Quantum Max Cut on a polyhedron of 12 triangles and 3 quadrilaterals, with weights

On 11 qubits, hᵢⱼ = (1 − SWAPᵢⱼ)/2 projects on a singlet. Bound the top eigenvalue λ of Σ w hᵢⱼ over the 24 edges:
w = 3 on 2–6, 4–10, 7–8
w = 2 on the path 1–2–…–7, 1–6, 1–8, 2–11, 3–10, 4–6, 4–7, 5–7, 7–9, 8–9, 8–11, 9–10, 10–11
w = 1 on 2–4, 6–8, 7–10

Bounds are rounded outwards (lower ones down, upper ones up). Percentages come from the printed bounds, and the share of λ that the matching achieves is rounded down.

Any state's score bounds λ from below. A maximum cut, {1,3,4,6,7,9,11} | {2,5,8,10}, misses 1–6, 3–4, 4–6, 4–7, 6–7, 7–9, and scores 36/2 as a product state. Singlets on the matching 2–6, 3–10, 4–5, 7–9, 8–11 leave 1/4 on the other edges, and score 11 + 37/4 = 20.25.

From above, a star of d edges has Σh ≤ (d+1)/2, so the positive parts of 2⟨h⟩ − 1 form a fractional matching. Its dual, yᵢ + yⱼ ≥ w with y = 3/2 on {2,4,6,7,8,10} and 1/2 on {1,3,5,9,11}, gives λ ≤ (48 + 11.5)/2 = 29.75.

Squares of Hermitian operators are nonnegative, and expand by h² = h and {hᵢⱼ, hᵢₖ} = (hᵢⱼ + hᵢₖ − hⱼₖ)/2. Images are under the 3 symmetries generated by (1 3 9)(2 10 8)(4 7 6).
  (6 − (h₁,₂ + h₂,₄) − 3(h₂,₃ + h₂,₆) − 2h₂,₁₁)² = 36 − 6.5(h₁,₂ + h₂,₄) − 16.5(h₂,₃ + h₂,₆) − 12h₂,₁₁ − 1.5(h₁,₃ + h₁,₆ + h₃,₄ + h₄,₆) − 0.5h₁,₄ − (h₁,₁₁ + h₄,₁₁) − 4.5h₃,₆ − 3(h₃,₁₁ + h₆,₁₁), weight 12, 3 images
  (2 − (h₂,₁₁ + h₈,₁₁ + h₁₀,₁₁))² = 4 − 2(h₂,₁₁ + h₈,₁₁ + h₁₀,₁₁) − 0.5(h₂,₈ + h₂,₁₀ + h₈,₁₀), weight 48
  (3 − 2(h₁,₂ + h₁,₆ + h₂,₆))² = 9 − 6(h₁,₂ + h₁,₆ + h₂,₆), weight 27, 3 images
  (3 − 2(h₁,₆ + h₁,₈ + h₆,₈))² = 9 − 6(h₁,₆ + h₁,₈ + h₆,₈), weight 7, 3 images
  (3 − 2(h₄,₅ + h₄,₆ + h₅,₆))² = 9 − 6(h₄,₅ + h₄,₆ + h₅,₆), weight 20, 3 images
  (3 − 2(h₄,₆ + h₄,₇ + h₆,₇))² = 9 − 6(h₄,₆ + h₄,₇ + h₆,₇), weight 17
The weighted sum is ≥ 0, with constant 3×12×36 + 48×4 + 3×27×9 + 3×7×9 + 3×20×9 + 17×9 = 3099. Dropping non-edges, each coefficient of −h should reach 120w:
  1–2, 3–10, 8–9: 12×6.5 + 27×6 = 240
  1–6, 3–4, 7–9: 2×12×1.5 + 27×6 + 7×6 = 240
  1–8, 2–3, 9–10: 12×16.5 + 7×6 = 240
  2–4, 6–8, 7–10: 12×6.5 + 7×6 = 120
  2–6, 4–10, 7–8: 12×16.5 + 27×6 = 360
  2–11, 8–11, 10–11: 12×12 + 48×2 = 240
  4–5, 5–6, 5–7: 2×20×6 = 240
  4–6, 4–7, 6–7: 12×1.5 + 20×6 + 17×6 = 240
So λ ≤ 3099/120 = 25.825.

Diagonalization certifies 23.3127 ≤ λ ≤ 23.3128. Measured from the lower end, the stars are 28% off and these squares 11%. At level k of a hierarchy, a semidefinite program finds the best sum of squares of degree-k polynomials in Paulis or swaps:
  Pauli level 1 (19 moments): λ ≤ 32.0962, 38% off
  swap level 1 (349 moments, 0.1 s): λ ≤ 24.0887, 3.3% off
  Pauli level 2 (349 moments, 0.3 s): λ ≤ 23.7610, 1.9% off
  swap level 1 plus products of two edges (2284 moments, 21 s): λ ≤ 23.3211, 0.036% off

Uncertified ⟨h⟩ at swap level 1 (in brackets, one of several top eigenstates, symmetrized), for one edge of each symmetry class: 0.44 (0.47) on 1–2, 0.46 (0.37) on 1–6, 0.64 (0.68) on 1–8, 0.25 (0.26) on 2–4, 0.54 (0.50) on 2–6, 0.62 (0.59) on 2–11, 0.55 (0.49) on 4–5, 0.36 (0.41) on 4–6. The relaxation puts 17.535 on the 55 pairs within {1…11}, where a total spin ≥ 1/2 allows (11 − 1)(11 + 3)/8 = 17.5. That constraint alone gains almost nothing.

Total spin 11/2 scores 0. For each lower total spin S, the top eigenvalue, and its bound from swap level 1 with ⟨hS²⟩ = S(S+1)⟨h⟩ imposed:
  S = 9/2, irrep [10,1], dimension 11 − 1 = 10: x/2 ≈ 7.751, where x³ − 30x² + 269x − 686 = 0; bound 8.008
  S = 7/2, irrep [9,2], dimension 55 − 11 = 44: 14.360; bound 14.947
  S = 5/2, irrep [8,3], dimension 165 − 55 = 110: 19.989; bound 20.303
  S = 3/2, irrep [7,4], dimension 330 − 165 = 165: 22.437; bound 23.163
  S = 1/2, irrep [6,5], dimension 462 − 330 = 132: 23.313; bound 24.083
Only S = 1/2 has a bound reaching λ.

By the printed squares alone, the matching achieves 20.25/25.825 ≥ 78.4% of λ.